Bound states of a waveguide junction with three leads

· · · · · ↑ · ↑
· · · · · A B C
↑ · D · · E · ·
F G H I J K L ·
M · N · O P · ·

The lettered columns are 3, 3, 2, 2, 2, 3, 1 and 3 wide, and the rows, from the top, 1, 2, 1 and 2 high. Each arrow continues its row or column to infinity. With hard walls, bound the eigenvalues λₙ of −∇² below the continuum.

Bounds are rounded outwards (lower ones down, upper ones up). Gaps and binding energies come from the printed numbers.

The leads are 3 wide, so the continuum's edge is π²/9 = 1.096623. Hersch's method gives each shared border its own number p, and adds p∫ψ² over that border to the energy on one side and −p∫ψ² on the other, which changes nothing in total. Each piece then separates into intervals with these Robin coefficients at their ends (∞ at walls), and λ₁ is at least the lowest piece's level. The table gives each interval's two coefficients and its ground state, with rounded constants and coordinates measured within the piece, and adds up the exact levels, each rounded down.

piece | x ends: ground state | y ends: ground state | level ≥
A | (∞, 2.97): sin(0.945x) | (−0.2, 0.35): cos(0.276y + 0.63) | 0.892 + 0.076 = 0.968
B | (−2.97, 1.46): cosh(2.98(1−x) + 0.54) | (∞, ∞): sin(πy) | −8.853 + 9.869 = 1.016
C | (−1.46, ∞): sinh(1.46(3−x)) | (∞, 0.35): sin(1.77y) | −2.131 + 3.120 = 0.989
D | (∞, ∞): sin(πx/2) | (−1.24, ∞): sinh(1.22(2−y)) | 2.467 − 1.492 = 0.975
E | (∞, ∞): sin(πx/3) | (−0.31, 0.2): cosh(0.355(2−y) + 0.64) | 1.096 − 0.126 = 0.970
F | (∞, −0.2): sin(0.351x) | (0.58, 0.35): cos(0.923y − 0.56) | 0.123 + 0.852 = 0.975
G | (0.2, −2.98): cosh(2.98x + 0.067) | (∞, ∞): sin(πy) | −8.881 + 9.869 = 0.988
H | (2.98, −1.05): sinh(1.03x + 0.36) | (1.24, 1.24): cos(1.43y − 0.71) | −1.069 + 2.042 = 0.973
I | (1.05, −2.98): cosh(2.98x + 0.37) | (∞, ∞): sin(πy) | −8.881 + 9.869 = 0.988
J | (2.98, −0.97): sinh(0.948x + 0.33) | (−0.28, ∞): sin(1.37(1−y)) | −0.898 + 1.874 = 0.976
K | (0.97, 2.99): sin(0.747(3−x) + 0.24) | (0.13, 0.31): cos(0.646y − 0.20) | 0.557 + 0.417 = 0.974
L | (−2.99, ∞): sinh(2.97(1−x)) | (∞, ∞): sin(πy) | −8.848 + 9.869 = 1.021
M | (∞, ∞): sin(πx/3) | (∞, −0.58): sinh(0.352y) | 1.096 − 0.124 = 0.972
N | (∞, ∞): sin(πx/2) | (∞, −1.24): sinh(1.22y) | 2.467 − 1.492 = 0.975
O | (∞, −0.43): sin(0.320x) | (∞, 0.28): sin(0.931y) | 0.102 + 0.867 = 0.969
P | (0.43, ∞): sin(0.706(3−x)) | (∞, −0.13): sin(0.693y) | 0.498 + 0.479 = 0.977

The leads at A, C and F, with p = −0.35, have π²/9 − 0.35² ≥ 0.974. So λ₁ ≥ 0.968.

Cutting off a lead 1.5 widths down with a Robin wall of coefficient κ leaves a tail that costs at least its threshold minus κ². So λₙ is at least the smaller of that and the cut region's n-th level, which finite elements bound by Lehmann–Goerisch. The same functions, with tails that decay at the rate κ, give upper bounds. Binding is the edge minus the upper bound.

n | κ | lower | upper | binding/edge | gap/binding
1 | 0.255 | 1.03151 | 1.03156 | 5.93% | 0.077%

Neumann cuts at the arrows' tails leave level 2 at or above 1.285, so exactly one level lies below the edge. The maps give the trial probabilities in percent (uncertified).

n = 1, with 12% in the leads:
 ·  ·  ·  ·  ·  8 <1 <1
 ·  · <1  ·  · 27  ·  ·
<1 <1 <1 <1  2 23 <1  ·
<1  · <1  ·  5 23  ·  ·